Weighted cluster bounds for the Hubbard model on a two-dimensional net with four-rings, 14-rings and four sites per cell at n = 3/8

Spin-½ electrons move on an infinite two-dimensional lattice with sites A, B, C and D in each cell. Each cell's bonds, with the far end's cell offset in brackets, are of five types:
  α: A–D
  β: B–C
  γ: C–D
  δ: B–B(0,1)
  ζ: A–D(1,1), D–A(1,1)
Coordination numbers are 3 for A and B, 2 for C, and 4 for D.

  H = −Σ_bonds t T_ij + Σ_sites U d_i,

with T_ij = Σ_σ (c†_iσ c_jσ + h.c.), n_i = n_i↑ + n_i↓ and d_i = n_i↑ n_i↓. Here t = 1 and U = 5. There are n = 3/8 electrons per site, or 3/2 per cell, and e is the ground-state energy per site. How well do clusters of 2 to 8 sites, and stars, bound e from below?

Bounds are rounded outwards (lower ones down, upper ones up), and levels are rounded down unless marked “about”. Unless stated otherwise, gaps and percentages come from the printed numbers.

Single bonds. Sharing each site's terms equally among its bonds writes H − μ Σ n_i, with μ = −2.5, as a sum of two-site operators h.
  α, 1 per cell (1 = A, 2 = D): h = −T_12 + (5/3) d_1 + 1.25 d_2 + (5/6) n_1 + 0.625 n_2. With N = 0 to 4 electrons the lowest levels are 0, 35/48 − (1/48)√2329 ≥ −0.2763, 0.0387, 175/48 − 0.0625√281 ≥ 2.5981 and 35/6.
  β, 1 per cell (1 = B, 2 = C): h = −T_12 + (5/3) d_1 + 2.5 d_2 + (5/6) n_1 + 1.25 n_2. The levels are 0, 25/24 − (1/24)√601 ≥ 0.0201, 0.8123, 125/24 − 0.125√89 ≥ 4.0290 and 25/3.
  γ, 1 per cell (1 = C, 2 = D): h = −T_12 + 2.5 d_1 + 1.25 d_2 + 1.25 n_1 + 0.625 n_2. The levels are 0, 0.9375 − 0.0625√281 ≥ −0.1102, 0.4562, 4.6875 − 0.0625√481 ≥ 3.3167 and 7.5.
  δ, 1 per cell (1 = B, 2 = B): h = −T_12 + (5/3)(d_1 + d_2) + (5/6)(n_1 + n_2). The levels are 0, −1/6, 1/3, 19/6 and 20/3.
  ζ, 2 per cell (1 = A, 2 = D): the same h as α.
A cell has ⟨Σ n_i⟩ = 1.5, so e ≥ [−0.2763 + 0 − 0.1102 − 0.1667 + 2 × (−0.2763) − 2.5 × 1.5]/4 ≥ −1.2140.

Stars. Give each site its own terms, with μ = −1, and half of each of its bonds. Its neighbours then enter through a single orbital 2, with hopping ½√(Σt²).
  A: Σt² = 3 × 1², so h = −√0.75 T_12 + 5 d_1 + n_1, with lowest level −0.8851 at N = 2.
  B: Σt² = 3 × 1², so h = −√0.75 T_12 + 5 d_1 + n_1, with lowest level −0.8851 at N = 2.
  C: Σt² = 2 × 1², so h = −√0.5 T_12 + 5 d_1 + n_1, with lowest level −0.6558 at N = 2.
  D: Σt² = 4 × 1², so h = −T_12 + 5 d_1 + n_1, with lowest level −1.0871 at N = 2.
So e ≥ [−0.8851 − 0.8851 − 0.6558 − 1.0871 − 1 × 1.5]/4 ≥ −1.2533.

Upper bounds come from trial states. Uncorrelated sites, filled at random so as to minimize just the on-site terms, have energy 0. A Hartree–Fock state in a tripled cell (local spins up to 0.11, hardly any net spin) gives e ≤ −0.7499. Separate strips holding 5/6 of the bonds, in matrix-product states of bond dimension 50, give e ≤ −0.7219. A gap is the distance from a lower bound to −0.7499, relative to the energy 0.7499 gained over the uncorrelated sites.

Anderson's clusters. Averaging a ground state over the lattice's symmetries keeps its energy and gives equivalent terms equal means. So if a cluster operator h has the same total coefficient, for each type of term, as one cell of H − μ Σ n_i, then 4e − 1.5μ = ⟨h⟩, which is at least the lowest level λ of h over all sectors of particle number and Sᶻ. Each bound has its own best μ, and a cluster's means refer to a mixture of the lowest states of h with the right density. Several clusters (I, II, …) may share h, and then their λ add. In equal sharing, each of them counts once for every symmetric copy that it has per cell. The table gives the lower bound on e when each total is shared equally, and when the shares are optimized. Sites are named by position, so B10 is site B of cell (1,0).
row | sites | shape | bonds | largest sector | equal weights | optimized | gap | seconds
(a) | A00 C00 D00; B00 C00 B01; A00 D00 A11 | path; path; path | 1α 1γ; 1β 1δ; 1α 1ζ | 9 | −1.2126 | −1.1170 | 49% | 0.2
(b) | B00 C00 D00; A00 D00 D11; B00 C00 B01 | path; path; path | 1β 1γ; 1α 1ζ; 1β 1δ | 9 | −1.2139 | −1.1044 | 47% | 0.2
(c) | A00 B00 C00 D00; A00 D00 A11 D11; B00 C00 D00 B01 | path; 4-ring; path | 1α 1β 1γ; 2α 2ζ; 1β 1γ 1δ | 36 | −1.1829 | −1.0737 | 43% | 0.3
(d) | B00 C00 D00 B01; D00 A11 D11 D22 | path; star | 1β 1γ 1δ; 1α 2ζ | 36 | −1.1028 | −1.0665 | 42% | 0.1
(e) | A00 B00 C00 D00 A11; A00 B00 C00 D00 B01 | tree; path | 1α 1β 1γ 1ζ; 1α 1β 1γ 1δ | 100 | −1.3120 | −1.0716 | 43% | 0.5
(f) | A00 B00 C00 D00 A11; B00 B01 C01 D01 B02 | tree; tree | 1α 1β 1γ 1ζ; 1β 1γ 2δ | 100 | −1.2408 | −1.0631 | 42% | 0.3
(g) | A00 B00 C00 D00 B01 A11 | tree | 1α 1β 1γ 1δ 1ζ | 400 | −1.0801 | −1.0493 | 40% | 0.3
(h) | A00 B00 C00 D00 B01 A11 D11 | 4-ring, three dangling sites | 2α 1β 1γ 1δ 2ζ | 1225 | −1.0346 | −1.0231 | 36% | 1
(i) | A00 B10 A11 B11 C11 D11 A22 | tree | 1α 1β 1γ 1δ 2ζ | 1225 | −1.0223 | −1.0167 | 36% | 0.7
(j) | A00 B10 A11 B11 C11 D11 B12 A22 | tree | 1α 1β 1γ 2δ 2ζ | 4900 | −1.0382 | −1.0043 | 34% | 4
With equal weights (e), (f) and (j) each lose to some smaller cluster. Optimized, (i) with 7 sites beats every equal-weight row. At equal size, optimized (i) beats (h) despite having fewer bonds.

Number the sites as listed, from 1. Row (a) has bonds α 13, γ 23 in I, β 12, δ 13 in II and α 12, ζ 23 in III. Its optimized weights, at μ = −2.14, round to
  h on I = −0.01 T_13 − T_23 + 0.02 d_1 + 5.13 d_2 − 0.36 d_3 + 1.34 n_2 + 0.74 n_3.
  h on II = −T_12 − T_13 + 3.4 d_1 + 1.6 d_3 − 0.13 d_2 + 1.5 n_1 + 0.64 n_3 + 0.8 n_2.
  h on III = −0.99 T_12 − 2 T_23 + 2.61 d_1 + 2.37 d_3 + 5.36 d_2 + 0.49 n_1 + 1.65 n_3 + 1.4 n_2.
With 0, 1, 2, … electrons the lowest levels are about 0.000, −0.010, −0.014, 0.006, 0.034, 2.32, 8.95 on I; 0.00, −0.361, −0.356, 0.45, 1.86, 5.33, 10.75 on II; 0.00, −0.888, −0.883, 0.65, 3.69, 9.45, 17.42 on III. The proved minima give e ≥ [−0.0136 − 0.3608 − 0.8877 − 2.14 × 1.5]/4 ≥ −1.1181. A separate certificate, not shown, has less rounded coefficients, and its own minima over all particle numbers give −1.1170.

Row (f) has bonds α 14, β 23, γ 34, ζ 45 in I and β 23, γ 34, δ 12 25 in II. Its optimized weights, at μ = −2.28, round to
  h on I = −T_14 − 0.2 T_23 − 0.71 T_34 − 2 T_45 + 1.96 d_1 + 3.04 d_5 − 0.25 d_2 + 2.49 d_3 + 4.86 d_4 + 0.71 n_1 + 1.57 n_5 + 0.16 n_2 + 1.09 n_3 + 2.14 n_4.
  h on II = −0.8 T_23 − 0.29 T_34 − (T_12 + T_25)/2 + 1.89(d_1 + d_5)/2 + 3.36 d_2 + 2.51 d_3 + 0.14 d_4 + 0.75(n_1 + n_5)/2 + 1.37 n_2 + 1.19 n_3 + 0.14 n_4.
The levels are about 0.00, −0.668, −0.670, −0.672, −0.59, 0.61, 2.42, 5.20, 8.76, 15.09, 23.44 on I; 0.00, −0.161, −0.163, 0.03, 0.28, 0.95, 2.13, 3.51, 5.46, 9.53, 14.80 on II. The proved minima give e ≥ [−0.6716 − 0.1627 − 2.28 × 1.5]/4 ≥ −1.0636. A separate certificate with less rounded coefficients gives −1.0631.

Row (g) has bonds α 14, β 23, γ 34, δ 25, ζ 46. Its optimized weights, at μ = −1.89, round to
  h = −T_14 − T_23 − T_34 − T_25 − 2 T_46 + 2.03 d_1 + 2.97 d_6 + 3.82 d_2 + 1.18 d_5 + 5 d_3 + 5 d_4 + 0.48 n_1 + 1.41 n_6 + 1.24 n_2 + 0.65 n_5 + 1.89 n_3 + 1.89 n_4.
The levels are about 0.00, −0.95, −1.363, −1.360, −0.94, 0.40, 2.44, 5.02, 7.76, 13.11, 18.89, 26.46, 35.12. The proved minimum gives e ≥ [−1.3626 − 1.89 × 1.5]/4 = −1.0494. A separate certificate with less rounded coefficients gives −1.0493.

Row (j) has bonds α 36, β 45, γ 56, δ 24 47, ζ 16 68. In its certificate, at μ = −1.7, h is the sum over rows of the coefficient times the average of the operators.
operators | equal share | mean at equal shares (uncertified) | optimized coefficient, rounded
d_i on A, total 5:
  d_1, d_8 | 2/3 | 0.02 | 3.33
  d_3 | 1/3 | 0.02 | 1.67
d_i on B, total 5:
  d_2, d_7 | 2/3 | 0.001 | 1.2
  d_4 | 1/3 | 0.02 | 3.8
n_i on A, total 1.7:
  n_1, n_8 | 2/3 | 0.42 | 1.13
  n_3 | 1/3 | 0.42 | 0.57
n_i on B, total 1.7:
  n_2, n_7 | 2/3 | 0.20 | 0.53
  n_4 | 1/3 | 0.60 | 1.17
The terms that leave no choice add −T_36 − T_45 − T_56 − (T_24 + T_47)/2 − 2(T_16 + T_68)/2 + 5 d_5 + 5 d_6 + 1.7 n_5 + 1.7 n_6.
The levels are about 0.00, −0.88, −1.34, −1.467, −1.430, −0.96, −0.18, 0.61, 1.59, 2.96, 4.95, 7.04, 9.15, 13.31, 18.44, 25.48, 33.60. The proved minimum gives e ≥ [−1.4671 − 1.7 × 1.5]/4 ≥ −1.0043. Equal weights let ⟨n_4⟩ exceed ⟨n_2⟩ by 0.40, and the optimum brings both to about 0.34.

Reweighting (j) gains 0.0339, or 12% of its gap at equal weights. By the unrounded bounds of separate runs, reweighting only n_i gives 96% of that gain and only d_i gives 17%.

The gap 0.2544 of (j) splits among the terms of H by the difference of their uncertified means:
term | coefficient per site | mean in the bound | in the best trial state | part of the gap
T_ij on α bonds | −0.25 | 0.8979 | 0.6972 | 0.0502
T_ij on β bonds | −0.25 | 0.4181 | 0.6239 | −0.0515
T_ij on γ bonds | −0.25 | 0.5535 | 0.5171 | 0.0091
T_ij on δ bonds | −0.25 | 0.6445 | 0.6292 | 0.0038
T_ij on ζ bonds | −0.5 | 0.8979 | 0.5582 | 0.1699
d_i on A | 1.25 | 0.0166 | 0.0291 | 0.0156
d_i on B | 1.25 | 0.0032 | 0.0331 | 0.0374
d_i on C | 1.25 | 0.0025 | 0.0115 | 0.0113
d_i on D | 1.25 | 0.0363 | 0.0431 | 0.0085
These approximate parts add up to 0.2543.

Result: −1.0043 ≤ e ≤ −0.7499, a gap of 34%. The lower bound comes from row (j), as worked above.